Klein–Gordon levels of a spinless particle in a hollow Gaussian well, from both sides

In the continuum in three dimensions (ħ = c = 1, unit mass), (E − V)²ψ = (1 − ∇²)ψ with V = −0.1r²e^(−0.08r²). Bound the lowest positive E for ℓ = 0, ℓ = 1 and ℓ = 2. Errors are relative to the binding energy 1 − E.

Bounds are rounded outwards (lower ones down, upper ones up). Errors come from the printed numbers.

In each sector, and for any φ(r), completing a square gives 1 − ∇² ≥ M = 1 + φ′ + (2ℓ + 2)φ/r − φ². A solution needs (E − V)² ≥ M somewhere, and V ≤ 0, so E ≥ inf L with L = V + √M. From above, a trial energy E < 1 is at or above the level once ⟨(E − V)²⟩ ≥ 1 + ⟨p²⟩ in some state, so any reduced radial function u gives E ≤ ⟨V⟩ + √(1 + ⟨p²⟩ − ⟨V²⟩ + ⟨V⟩²). From a simple start, and with coefficients from convex optimization, each step adds the term that does best and can be rounded and proved in interval arithmetic, with near ties going to the shorter formula. A few of the others, picked by rank, are compared with it, using unrounded and uncertified optima. The tables give L at a few radii, the lower bound's error, and the time to round and prove it. Errors are measured from the middle of a validated node count's interval.

Take ℓ = 0.
1. With φ = 0.3, M = 0.6/r + 0.91 and L ≥ 0.577, tightest at r ≈ 3.7.
2. Adding r e^(−0.5r) removes 44% of the error. That gain would be 77% as large with r/(1 + r²) and 19% with r/(25 + r²). With φ = 0.77 − r e^(−0.5r), M = 1.54/r + 0.4071 − 3e^(−0.5r) + 2.04r e^(−0.5r) − r²e^(−r) and L ≥ 0.633, tightest at r ≈ 3.4 and ∞.
3. Adding r e^(−0.2r) removes 69% of the error. That gain would be 88% as large with r/(25 + r²) and 6.1% with r/(1 + r²). With φ = 0.4 − 1.35r e^(−0.5r) + 0.38r e^(−0.2r), M = 0.8/r + 0.84 + 1.14e^(−0.2r) − 0.38r e^(−0.2r) − 0.1444r²e^(−0.4r) − 4.05e^(−0.5r) + 1.755r e^(−0.5r) + 1.026r²e^(−0.7r) − 1.8225r²e^(−r) and L ≥ 0.681, tightest at r ≈ 3.9 and 10.
4. Adding r/√(25 + r²) removes 59% of the error. That gain would be 99.5% as large with r/(25 + r²) and 70% with e^(−r). With φ = 1.5 − 2.7r e^(−0.5r) + 0.91r e^(−0.2r) − 2.097r/√(25 + r²), φ′ + 2φ/r = 3/r + 1.35(r − 6)e^(−0.5r) + 0.182(15 − r)e^(−0.2r) − 2.097(75 + 2r²)/(25 + r²)^(3/2) and L ≥ 0.694, tightest at r ≈ 1.6, 4.0 and 7.4.
A node count gives 0.70293 < E < 0.70294.
step | L(1) | L(2.6) | L(3.8) | L(5.1) | L(7) | error | time
1 | 1.137 | 0.674 | 0.579 | 0.689 | 0.901 | 42% | 20 ms
2 | 0.906 | 0.667 | 0.641 | 0.738 | 0.864 | 24% | 70 ms
3 | 0.690 | 0.721 | 0.682 | 0.708 | 0.734 | 7.4% | 0.1 s
4 | 0.7654 | 0.7050 | 0.6943 | 0.7004 | 0.6956 | 3.0% | 0.3 s
u = r e^(−0.35r) has ⟨p²⟩ = 49/400 = 0.1225, ⟨V⟩ ≈ −0.2845 and ⟨V²⟩ ≈ 0.1036, so the root is about 1.0487 and E ≤ 0.765 (21%). u = r^(5/2) e^(−0.75r) has ⟨p²⟩ = 9/64 ≈ 0.1406, ⟨V⟩ ≈ −0.3444 and ⟨V²⟩ ≈ 0.1327, so the root is about 1.0614 and E ≤ 0.717 (4.7%).

Take ℓ = 1.
1. With φ = 0.5, M = 2/r + 0.75 and L ≥ 0.673, tightest at r ≈ 4.0.
2. Adding r e^(−r) removes 41% of the error. That gain would be 64% as large with r/√(25 + r²). With φ = 0.68 − 2r e^(−r), M = 2.72/r + 0.5376 − 10e^(−r) + 4.72r e^(−r) − 4r²e^(−2r) and L ≥ 0.717, tightest at r ≈ 4.2.
3. Adding r e^(−2r) removes 41% of the error. That gain would be 96% as large with e^(−r). With φ = 0.668 − 3.6r e^(−r) + 12r e^(−2r), M = 2.672/r + 0.553776 − 18e^(−r) + 8.4096r e^(−r) + 60e^(−2r) − 40.032r e^(−2r) − 12.96r²e^(−2r) + 86.4r²e^(−3r) − 144r²e^(−4r) and L ≥ 0.743, tightest at r ≈ 1.9, 4.1 and ∞.
A node count gives 0.78056 < E < 0.78057.
step | L(2) | L(3.1) | L(4.2) | L(5.5) | L(8) | error | time
1 | 1.032 | 0.736 | 0.677 | 0.786 | 0.962 | 49% | 20 ms
2 | 0.946 | 0.798 | 0.717 | 0.778 | 0.903 | 29% | 70 ms
3 | 0.747 | 0.766 | 0.744 | 0.802 | 0.913 | 17% | 0.3 s
u = r² e^(−0.51r) has ⟨p²⟩ = 0.2601, ⟨V⟩ ≈ −0.2913 and ⟨V²⟩ ≈ 0.1075, so the root is about 1.1124 and E ≤ 0.822 (19%). u = r² e^(−0.0597r²) has ⟨p²⟩ ≈ 0.29850, ⟨V⟩ ≈ −0.34787 and ⟨V²⟩ ≈ 0.13381, so the root is about 1.13389 and E ≤ 0.7861 (2.5%).

Take ℓ = 2.
1. With φ = 0.6, M = 3.6/r + 0.64 and L ≥ 0.793, tightest at r ≈ 4.2 and ∞.
2. Adding r/(100 + r²) removes 42% of the error. That gain would be 95% as large with r e^(−0.1r). The constant drops out. With φ = 16.7r/(100 + r²), M = 1 + 116.9/(100 + r²) − 312.29r²/(100 + r²)² and L ≥ 0.832, tightest at r ≈ 4.2 and 15.
A node count gives 0.88488 < E < 0.88489.
step | L(2) | L(3.5) | L(4.6) | L(6) | L(9) | error | time
1 | 1.272 | 0.832 | 0.803 | 0.911 | 1.007 | 80% | 20 ms
2 | 1.127 | 0.859 | 0.841 | 0.917 | 0.922 | 46% | 50 ms
u = r³ e^(−0.64r) has ⟨p²⟩ = 0.4096, ⟨V⟩ ≈ −0.2679 and ⟨V²⟩ ≈ 0.0960, so the root is about 1.1770 and E ≤ 0.910 (22%). u = r³ e^(−2.2√(r² + 225)) has ⟨p²⟩ ≈ 0.48021, ⟨V⟩ ≈ −0.32270 and ⟨V²⟩ ≈ 0.11953, so the root is about 1.21030 and E ≤ 0.8876 (2.4%).

Without the node counts, the best bounds above put the steps from one of these levels to the next between 0.026 and 0.093, and between 0.045 and 0.145.